Casimir bounds for Fe₁₆ as a ring of 4 linked cubanes

Sites 1, 4, 5, 8, 9, 12, 13, 16 are Fe²⁺ (s = 2); sites 2, 3, 6, 7, 10, 11, 14, 15 are Fe³⁺ (s = 5/2). H = Σ J Sᵢ·Sⱼ over 28 bonds (model values, cm⁻¹):
J = 20 on 1–2, 1–3, 2–4, 3–4, 5–6, 5–7, 6–8, 7–8, 9–10, 9–11, 10–12, 11–12, 13–14, 13–15, 14–16, 15–16
J = 10 on 1–4, 2–3, 5–8, 6–7, 9–12, 10–11, 13–16, 14–15
J = 6 on 1–16, 4–5, 8–9, 12–13
Bound E₀, the lowest of its 6.6×10¹¹ energies, by splitting H into solvable pieces.

Bounds are rounded outwards (lower ones down, upper ones up). Gaps, the slack and its shares come from the printed numbers.

If H is a sum of pieces, E₀ is at least the sum of their lowest eigenvalues. S(A) sums the spins on the sites A, so S(A)² = Σ s(s+1) + 2Σ Sᵢ·Sⱼ. Two such spins of sizes a and b, coupled to c (written a ⊗ b → c), have S(A)·S(B) = [c(c+1) − a(a+1) − b(b+1)]/2. Images are under the 128 symmetries generated by (6 7), (10 11), (14 15), (2 3), (1 4)(5 16)(6 14)(7 15)(8 13)(9 12) and (1 5 9 13)(2 6 10 14)(3 7 11 15)(4 8 12 16).

Minimizing each bond, E₀ ≥ −16×20×2×(5/2 + 1) − 4×10×2×(2 + 1) − 4×6×2×(2 + 1) − 4×10×(5/2)×(5/2 + 1) = −2974. That would need S₁·S(2,3,4,16) = −2×7 − 2×6 = −26, below its minimum −20.

A star is a site with some of its neighbours. A linear program shares the couplings among stars:
  3 S₁·S(2,3,4,16) ≥ −3×2×(9 + 1) = −60 [8 images]
  2 S₁·S(2,3,4) ≥ −2×2×(7 + 1) = −32 [8 images]
  5 S₂·S(1,3,4) ≥ −5×(5/2)×(13/2 + 1) = −93.75 [8 images]
  10 S₁·S(2,3) ≥ −10×2×(5 + 1) = −120 [8 images]
Pairs in several pieces get their full J: 10 + 5 + 3 + 2 = 20 on 1–2; 2×3 + 2×2 = 10 on 1–4; 2×3 = 6 on 1–16; 2×5 = 10 on 2–3 (and pairs equivalent by symmetry). So E₀ ≥ −8×60 − 8×32 − 8×93.75 − 8×120 = −2446. No weights do better: ⟨Sᵢ·Sⱼ⟩ = −6 on 1–2; −4 on 1–4, 1–16; −6.75 on 2–3 (and images) obeys all such inequalities at this energy. But it makes S(1,2,3,4)² = 29.5 + 2×(−4×6 − 4 − 6.75) = −40, below its minimum 0.

Adding triangles and tetrahedra:
  3 S₁·S(2,3,16) ≥ −3×2×(7 + 1) = −48 [8 images]
  5 S(1,2,3,4)² ≥ 0; likewise S(5,6,7,8)², S(9,10,11,12)² and S(13,14,15,16)²
  7 S₁·S(2,3) ≥ −7×2×(5 + 1) = −84 [8 images]
Pairs in several pieces get their full J: 10 + 7 + 3 = 20 on 1–2; 2×3 = 6 on 1–16 (and pairs equivalent by symmetry). Subtract the squares' s(s+1) terms, 40×6 + 40×8.75 = 590. So E₀ ≥ −8×48 − 8×84 − 590 = −1646. Bicliques such as S(1,2)·S(3,4) gain nothing.

S(A)², S(B)² and S(A)·S(B) commute, so mixed pieces are solvable too, bonded or not:
  3 S₁·S(2,3,16) ≥ −3×2×(7 + 1) = −48 [8 images]
  17 S(1,4)·S(2,3) + 5 S(1,4)² + 5 S(2,3)² is least at 4 ⊗ 5 → 1: 17×(−24) + 5×20 + 5×30 = −158 [4 images]
Pairs in several pieces get their full J: 17 + 3 = 20 on 1–2; 2×3 = 6 on 1–16 (and pairs equivalent by symmetry). Subtract the squares' s(s+1) terms, 40×6 + 40×8.75 = 590. So E₀ ≥ −8×48 − 4×158 − 590 = −1606.

Any state's mean energy bounds E₀ from above. A collinear state with 2, 3, 5, 8, 10, 11, 13, 16 down frustrates 1–4, 2–3, 5–8, 6–7, 9–12, 10–11, 13–16, 14–15 and gives −16×100 − 4×24 + 4×40 + 4×62.5 = −1286. In a coupled state Sᵢ acts as gᵢS(A) (projection theorem), with g = 1 at first. Joining A to B adds the energy K times the product S(A)·S(B), where K = Σ J gᵢgⱼ over the bonds between them:
  Align S(1,4) to 4: g = 1/2, inner bonds 10×4 = 40.
  Align S(2,3) to 5: g = 1/2, inner bonds 10×6.25 = 62.5.
  Align S(5,8) to 4: g = 1/2, inner bonds 10×4 = 40.
  Align S(6,7) to 5: g = 1/2, inner bonds 10×6.25 = 62.5.
  Align S(9,12) to 4: g = 1/2, inner bonds 10×4 = 40.
  Align S(10,11) to 5: g = 1/2, inner bonds 10×6.25 = 62.5.
  Align S(13,16) to 4: g = 1/2, inner bonds 10×4 = 40.
  Align S(14,15) to 5: g = 1/2, inner bonds 10×6.25 = 62.5.
  S(13,16) with S(14,15), 4 ⊗ 5 → 1: product (2 − 20 − 30)/2 = −24, K = 4×20×(1/2)×(1/2) = 20, energy −480; g scales by (20 − 24)/2 = −2 and 3.
  S(1,4) with S(2,3), 4 ⊗ 5 → 1: product (2 − 20 − 30)/2 = −24, K = 4×20×(1/2)×(1/2) = 20, energy −480; g scales by (20 − 24)/2 = −2 and 3.
  S(9,12) with S(10,11), 4 ⊗ 5 → 1: product (2 − 20 − 30)/2 = −24, K = 4×20×(1/2)×(1/2) = 20, energy −480; g scales by (20 − 24)/2 = −2 and 3.
  S(1,2,3,4) with S(9,10,11,12), 1 ⊗ 1 → 2: product (6 − 2 − 2)/2 = 1, K = 0, energy 0; g scales by 1/2 and 1/2.
  S(1,2,3,4,9,10,11,12) with S(13,14,15,16), 2 ⊗ 1 → 1: product (2 − 6 − 2)/2 = −3, K = 2×6×(−1)×(−1/2) = 6, energy −18; g scales by (6 − 3)/2 = 3/2 and −1/2.
  S(5,8) with S(6,7), 4 ⊗ 5 → 1: product (2 − 20 − 30)/2 = −24, K = 4×20×(1/2)×(1/2) = 20, energy −480; g scales by (20 − 24)/2 = −2 and 3.
  S(1,2,3,4,9…16) with S(5,6,7,8), 1 ⊗ 1 → 0: product (0 − 2 − 2)/2 = −2, K = 2×6×(−1)×(−3/4) = 9, energy −18.
So E₀ ≤ 4×40 + 4×62.5 − 4×480 − 2×18 = −1546, with S = 0.

method | certified E₀ | relative gap to −1564.8
28 bonds | ≥ −2974.0 | 90%
+ 120 stars | ≥ −2446.0 | 56%
+ 20 triangles and tetrahedra | ≥ −1646.0 | 5.2%
+ 12 bicliques | ≥ −1646.0 | 5.2%
12 pieces as above | ≥ −1606.0 | 2.6%
SDP, ⟨O†O⟩ ≥ 0 for O linear in the spins (13 moments, <0.1 s) | ≥ −1872.7 | 20%
SDP, O quadratic (399 moments, 0.7 s) | ≥ −1566.8 | 0.13%
collinear | ≤ −1286.0 | 18%
coupled | ≤ −1546.0 | 1.2%
matrix-product state (80 multiplets kept, S = 0, 5 s) | ≤ −1564.8 | 0

Uncertified ⟨Sᵢ·Sⱼ⟩, averaged over images, in the matrix-product state (coupled state in brackets): −5.95 (−6.00) on 1–2, 3.97 (4.00) on 1–4, −2.91 (−1.50) on 1–16, 6.25 (6.25) on 2–3. The last split's slack, −1564.8 + 1606 = 41.2, divides among its pieces by how far their means in that state (from unrounded correlations) exceed their minima:
piece | mean | minimum | share with images
3 S₁·S(2,3,16) | −44.43 | −48 | 69%
17 S(1,4)·S(2,3) + 5 S(1,4)² + 5 S(2,3)² | −154.84 | −158 | 31%